Casimir bounds for Mn₉ as a 9-site fragment of the face-centred cubic lattice

Sites 1, 2, 3, 5, 7, 8, 9 are Mn⁴⁺ (s = 3/2); sites 4, 6 are Mn³⁺ (s = 2). H = Σ J Sᵢ·Sⱼ over 10 bonds (model values, cm⁻¹):
J = 60 on 4–5, 5–6
J = 40 on 1–3, 2–3, 7–8, 7–9
J = −20 on 1–2, 3–5, 5–7, 8–9
Bound E₀, the lowest of its 409,600 energies, by splitting H into solvable pieces.

Bounds are rounded outwards (lower ones down, upper ones up). Gaps, the slack and its shares come from the printed numbers.

If H is a sum of pieces, E₀ is at least the sum of their lowest eigenvalues. S(A) sums the spins on the sites A, so S(A)² = Σ s(s+1) + 2Σ Sᵢ·Sⱼ. Two such spins of sizes a and b, coupled to c (written a ⊗ b → c), have S(A)·S(B) = [c(c+1) − a(a+1) − b(b+1)]/2. Images are under the 16 symmetries generated by (4 6), (8 9), (1 2) and (1 8)(2 9)(3 7).

Minimizing each bond, E₀ ≥ −4×20×(3/2)×(3/2) − 4×40×(3/2)×(3/2 + 1) − 2×60×(3/2)×(2 + 1) = −1320. That would need S₃·S(1,2) = −2×3.75 = −7.5, below its minimum −6.

A star is a site with some of its neighbours. A linear program shares the couplings among stars:
  40 S₃·S(1,2) ≥ −40×(3/2)×(3 + 1) = −240; likewise S₇·S(8,9)
  60 S₅·S(4,6) ≥ −60×(3/2)×(4 + 1) = −450
  −20 S₁·S₂ ≥ −20×(3/2)×(3/2) = −45; likewise S₈·S₉
  −20 S₃·S₅ ≥ −20×(3/2)×(3/2) = −45; likewise S₅·S₇
So E₀ ≥ −2×240 − 450 − 2×45 − 2×45 = −1110. Triangles such as S(1,2,3)² gain nothing.

Any state's mean energy bounds E₀ from above. A collinear state with 3, 5, 7 down satisfies every bond and gives −2×180 − 4×90 − 4×45 = −900. In a coupled state Sᵢ acts as gᵢS(A) (projection theorem), with g = 1 at first. Joining A to B adds the energy K times the product S(A)·S(B), where K = Σ J gᵢgⱼ over the bonds between them:
  Align S(1,2) to 3: g = 1/2, inner bonds −20×2.25 = −45.
  Align S(4,6) to 4: g = 1/2.
  Align S(8,9) to 3: g = 1/2, inner bonds −20×2.25 = −45.
  S(4,6) with S₅, 4 ⊗ 3/2 → 5/2: product (8.75 − 20 − 3.75)/2 = −7.5, K = 2×60×(1/2) = 60, energy −450; g scales by (20 − 7.5)/8.75 = 10/7 and −3/7.
  S₇ with S(8,9), 3/2 ⊗ 3 → 3/2: product (3.75 − 3.75 − 12)/2 = −6, K = 2×40×(1/2) = 40, energy −240; g scales by (3.75 − 6)/3.75 = −3/5 and 8/5.
  S(1,2) with S₃, 3 ⊗ 3/2 → 3/2: product (3.75 − 12 − 3.75)/2 = −6, K = 2×40×(1/2) = 40, energy −240; g scales by (12 − 6)/3.75 = 8/5 and −3/5.
  S(4,5,6) with S(7,8,9), 5/2 ⊗ 3/2 → 4: product (20 − 8.75 − 3.75)/2 = 3.75, K = −20×(−3/5)×(−3/7) = −36/7, energy −135/7; g scales by (8.75 + 3.75)/20 = 5/8 and 3/8.
  S(1,2,3) with S(4…9), 3/2 ⊗ 4 → 11/2: product (35.75 − 3.75 − 20)/2 = 6, K = −20×(−3/5)×(−15/56) = −45/14, energy −135/7.
So E₀ ≤ −2×45 − 450 − 2×240 − 2×135/7 = −7410/7, with S = 11/2.

method | certified E₀ | relative gap to −1073.10
10 bonds | ≥ −1320.0 | 23%
+ 23 stars | ≥ −1110.0 | 3.4%
+ 2 triangles | ≥ −1110.0 | 3.4%
+ mixtures of S(A)², S(B)², S(A)·S(B) (0.2 s) | ≥ −1110.0 | 3.4%
SDP, ⟨O†O⟩ ≥ 0 for O linear in the spins (11 moments, <0.1 s) | ≥ −1469.3 | 37%
SDP, O quadratic (131 moments, <0.1 s) | ≥ −1074.00 | 0.084%
collinear | ≤ −900.0 | 16%
coupled | ≤ −1058.5 | 1.4%
matrix-product state (48 multiplets kept, S = 11/2, 1 s) | ≤ −1073.10 | 0

Uncertified ⟨Sᵢ·Sⱼ⟩, averaged over images, in the matrix-product state (coupled state in brackets): 2.25 (2.25) on 1–2, −2.96 (−3.00) on 1–3, 1.59 (0.96) on 3–5, −3.72 (−3.75) on 4–5. The last split's slack, −1073.1 + 1110 = 36.9, divides among its pieces by how far their means in that state (from unrounded correlations) exceed their minima:
piece | mean | minimum | share with images
−20 S₃·S₅ | −31.85 | −45 | 71%
40 S₃·S(1,2) | −236.65 | −240 | 18%
60 S₅·S(4,6) | −446.1 | −450 | 11%
−20 S₁·S₂ | −45 | −45 | 0%